A one-dimensional mixture of two Bose gases and one Fermi gas with contact repulsion

Spinless particles fill an infinite line, with ħ = 1, total density 1 and pair potentials λc δ(x − x′). We bound the ground-state energy per particle, E, at λ = 0.05, 0.2, 1 and 10.

Species | Density | Mass | c with A | c with B | c with C
A (boson) | 0.3 | 1 | 3 | 4 | 1
B (boson) | 0.5 | 1 | 4 | 8 | 2
C (fermion) | 0.2 | 1 | 1 | 2 | –

Bounds on E and e(γ) are rounded outwards (lower ones down, upper ones up). Gaps come from the printed numbers.

A Lieb–Liniger gas of density n, inverse mass μ and coupling g has the energy density μn³e(γ)/2, with γ = g/(μn). Here e rises from γ at weak coupling to π²/3, and is enclosed from its integral equation, at the unrounded γ. The lowest state of any symmetry is bosonic, so this is a lower bound for any set of species that share μ and g. Split H into such pieces, where the μ's of those that hold a species add to at most its 1/mass, and the g's of those that hold a pair to at most its λc. The pieces' energies add to a lower bound. Like fermions never meet, so their coupling counts as ∞.

λ | Piece | n | μ | g | γ | e(γ) ≥ | Energy
0.05 | ABC | 1 | 0.13 | 0.05 | 0.385 | 0.2928 | 0.01903
0.05 | AB | 0.8 | 0.37 | 0.1 | 0.338 | 0.2618 | 0.02480
0.05 | BC | 0.7 | 0.08 | 0.05 | 0.893 | 0.5855 | 0.00803
0.05 | B | 0.5 | 0.42 | 0.2 | 0.952 | 0.6156 | 0.01616
0.05 | C | 0.2 | 0.79 | ∞ | ∞ | 3.289 | 0.01039
So E ≥ 0.0784. Unused coupling: AB 0.05.
0.2 | ABC | 1 | 0.21 | 0.2 | 0.952 | 0.6156 | 0.0646
0.2 | AB | 0.8 | 0.35 | 0.4 | 1.43 | 0.8327 | 0.0746
0.2 | BC | 0.7 | 0.12 | 0.2 | 2.38 | 1.175 | 0.0242
0.2 | B | 0.5 | 0.32 | 0.8 | 5.00 | 1.768 | 0.0354
0.2 | C | 0.2 | 0.67 | ∞ | ∞ | 3.289 | 0.0088
So E ≥ 0.207. Unused coupling: AB 0.2.
1 | ABC | 1 | 0.35 | 1 | 2.86 | 1.313 | 0.2298
1 | AB | 0.8 | 0.49 | 2 | 5.10 | 1.785 | 0.2239
1 | BC | 0.7 | 0.156 | 1 | 9.16 | 2.247 | 0.0601
1 | B | 0.5 | 0.004 | 4 | 2000 | 3.283 | 0.0008
1 | C | 0.2 | 0.494 | ∞ | ∞ | 3.289 | 0.0065
So E ≥ 0.521. Unused coupling: AB 1.
10 | ABC | 1 | 0.95 | 10 | 10.5 | 2.3466 | 1.1146
10 | AB | 0.8 | 0.0483 | 20 | 518 | 3.2645 | 0.0404
10 | B | 0.5 | 0.0017 | 50 | 58800 | 3.2884 | 0.0003
10 | C | 0.2 | 0.05 | ∞ | ∞ | 3.2898 | 0.0007
So E ≥ 1.156. Unused coupling: AB 10, BC 10.

From above, a group of species shares one Lieb–Liniger wavefunction, with μ averaged over its particles and g over its pairs. Groups that overlap are independent, and add the mean field λc n n′ for each two of their species. Separate domains divide the line; n is then the density inside one, and its energy is weighted by its share.

λ | Group | Domain (share) | n | μ | g | γ | e(γ) ≤ | Energy
0.05 | AB | 1 (1) | 0.8 | 1 | 0.27109375 | 0.339 | 0.2626 | 0.06723
0.05 | C | 1 (1) | 0.2 | 1 | ∞ | ∞ | 3.290 | 0.01316
Mean field adds 0.01300, so E ≤ 0.0934.
0.2 | AB | 1 (1) | 0.8 | 1 | 1.084375 | 1.36 | 0.8019 | 0.2053
0.2 | C | 1 (1) | 0.2 | 1 | ∞ | ∞ | 3.290 | 0.0132
Mean field adds 0.0520, so E ≤ 0.271.
1 | A | 1 (0.41) | 30/41 | 1 | 3 | 4.10 | 1.605 | 0.1289
1 | C | 1 (0.41) | 20/41 | 1 | ∞ | ∞ | 3.290 | 0.0783
1 | B | 2 (0.59) | 50/59 | 1 | 8 | 9.44 | 2.270 | 0.4076
Mean field adds 0.1463, so E ≤ 0.762.
10 | A | 1 (0.29) | 30/29 | 1 | 30 | 29.0 | 2.882 | 0.4626
10 | B | 2 (0.5) | 1 | 1 | 80 | 80.0 | 3.132 | 0.7830
10 | C | 3 (0.21) | 20/21 | 1 | ∞ | ∞ | 3.290 | 0.2984
So E ≤ 1.544.

Method | λ = 0.05 | λ = 0.2 | λ = 1 | λ = 10
E ≥, pieces of one species (0.02 s per λ) | 0.0516 | 0.115 | 0.207 | 0.256
E ≥, pieces of up to two species (0.05 s) | 0.0761 | 0.196 | 0.454 | 0.772
E ≥, pieces of up to three species (0.07 s) | 0.0784 | 0.207 | 0.521 | 1.156
E ≤, all independent | 0.0947 | 0.288 | 1.068 | 8.857
E ≤, one group | 1.6450 | 1.645 | 1.645 | 1.645
E ≤, all apart | 0.2026 | 0.467 | 1.007 | 1.544
E ≤, best grouping | 0.0934 | 0.271 | 0.762 | 1.544
best gap/upper bound | 16% | 24% | 32% | 25%